Free energy of equilibrium polymers with rings on the square lattice

Each edge of the infinite square lattice is empty (0) or carries a bond (1). A vertex has Boltzmann weight 2 with no bond; 1 with one bond or two bonds at a right angle; 3 with two bonds in line; and is otherwise forbidden. Bound κ = lim Z^(1/N), where Z sums these weights on a rectangle of N vertices, with the outgoing edges free. The free energy per vertex is −kT ln κ.

Bounds are rounded outwards (lower ones down, upper ones up), and the gaps between them come from the printed numbers.

Let λₙ and μₙ be the growth factors of Z per row on an open strip and on a cylinder, with rows of n vertices. Building Z column by column instead uses a matrix S that is symmetric, because the weights are mirror symmetric. Rayleigh's principle for S, with half of a strip as trial vector, gives κ^(n−m) ≥ λₙ/λₘ for even m < n, and tr Sⁿ gives κⁿ ≤ μₙ for even n (Calkin–Wilf).

Each growth factor is the top eigenvalue of a transfer matrix T, in which a row stands for the n edges that lead to the next. Rows equivalent under spatial symmetry form one class. Entry (i, j) sums the weights of all rows of class j that can follow one of class i. Rows that are forbidden, or that nothing can follow, are left out.

With no vertices a row is one free edge, so λ₀ = 2.
Strip of 1, on 0, 1: T = [7 3; 3 3], so λ₁ = 5 + √13 ≈ 8.6056.
Strip of 2, on 00, 01, 11: T = [25 20 5; 10 14 6; 5 12 9] has the characteristic factor x³ − 48x² + 404x − 400, so λ₂ ≈ 37.515.
Cylinder of 2, joined both ways round, on 00, 01, 11: T = [15 8 3; 4 9 3; 3 6 9] has the characteristic factor x³ − 33x² + 292x − 720, so μ₂ ≈ 20.435.
Strip of 3, on 000, 001, 010, 011, 101, 111: T = [90 70 33 34 15 8; 35 45 17 29 15 9; 33 34 27 36 8 12; 17 29 18 39 9 18; 15 30 8 18 18 9; 8 18 12 36 9 27] maps (10, 5, 5, 4, 3, 3) to (1620, 848, 839, 642, 493, 482), so 642/4 ≤ λ₃ ≤ 848/5. Numerically, λ₃ ≈ 164.24.
Cylinder of 3, on 000, 001, 011, 111: T = [50 45 27 4; 15 33 22 6; 9 22 30 9; 4 18 27 27] maps (12, 6, 5, 5) to (1025, 518, 435, 426), so 426/5 ≤ μ₃ ≤ 435/5. Numerically, μ₃ ≈ 86.026.
Strip of 4, on 0000, 0001, 0010, 0011, 0101, 0110, 0111, 1001, 1011, 1111: T = [325 250 230 120 100 58 54 50 50 13; 125 155 110 100 76 27 43 45 54 15; 115 110 148 87 72 63 69 25 43 18; 60 100 87 103 60 42 81 30 60 27; 50 76 72 60 67 27 45 24 51 18; 58 54 126 84 54 81 108 13 36 36; 27 43 69 81 45 54 117 15 45 54; 50 90 50 60 48 13 30 45 54 18; 25 54 43 60 51 18 45 27 72 27; 13 30 36 54 36 36 108 18 54 81] maps (17, 9, 9, 7, 5, 7, 5, 5, 4, 4) to (12363, 6495, 6401, 4921, 3747, 4924, 3693, 3524, 2855, 2795), so 2795/4 ≤ λ₄ ≤ 3747/5. Numerically, λ₄ ≈ 720.16.
Cylinder of 4, on 0000, 0001, 0011, 0101, 0111, 1111: T = [175 220 120 52 52 7; 55 131 86 37 58 9; 30 86 94 30 72 18; 26 74 60 43 54 9; 13 58 72 27 99 27; 7 36 72 18 108 81] maps (27, 14, 11, 9, 9, 9) to (10124, 5201, 4128, 3352, 3332, 3348), so 3332/9 ≤ μ₄ ≤ 4128/11. Numerically, μ₄ ≈ 373.12.

Each eigenvalue lies between a Rayleigh quotient and the largest ratio (Tv)ᵢ/vᵢ of a positive vector (Collatz–Wielandt), and what follows uses those enclosures unrounded, or the exact values. The table skips some odd n, takes the best m, and gives the least gap so far in ln κ over the estimated entropy, Δ ≈ 0.991 per vertex.
n | m | κ ≥ | κ ≤ | gap/Δ | time
1 | 0 | 4.3027 | – | – | <0.01 s
2 | 0 | 4.3310 | 4.5206 | 4.3% | <0.01 s
3 | 2 | 4.3779 | – | 3.2% | <0.01 s
4 | 2 | 4.3813 | 4.3951 | 0.32% | <0.01 s
5 | 4 | 4.3874 | – | 0.18% | <0.01 s
6 | 4 | 4.3879 | 4.3896 | 0.039% | <0.01 s
8 | 6 | 4.38892 | 4.38913 | 0.0048% | <0.01 s
10 | 8 | 4.389059 | 4.389088 | 0.00067% | 0.01 s
12 | 10 | 4.3890794 | 4.3890834 | 9.2×10⁻⁵% | 0.05 s
14 | 12 | 4.38908241 | 4.38908296 | 1.3×10⁻⁵% | 0.2 s
16 | 14 | 4.389082833 | 4.389082912 | 1.8×10⁻⁶% | 0.8 s

Altogether 1.479120283 ≤ ln κ ≤ 1.479120302. With all weights raised to the powers 1 ∓ 0.0005, μ₁₆ gives κ ≤ 4.388012110 and κ ≤ 4.390154283. As ln κ is convex in that power, chords to κ ≥ 4.389082833 bound its slope, the mean log weight per vertex: 0.48796 ≤ ⟨ln w⟩ ≤ 0.48818. So the entropy has 0.99094 ≤ ln κ − ⟨ln w⟩ ≤ 0.99117.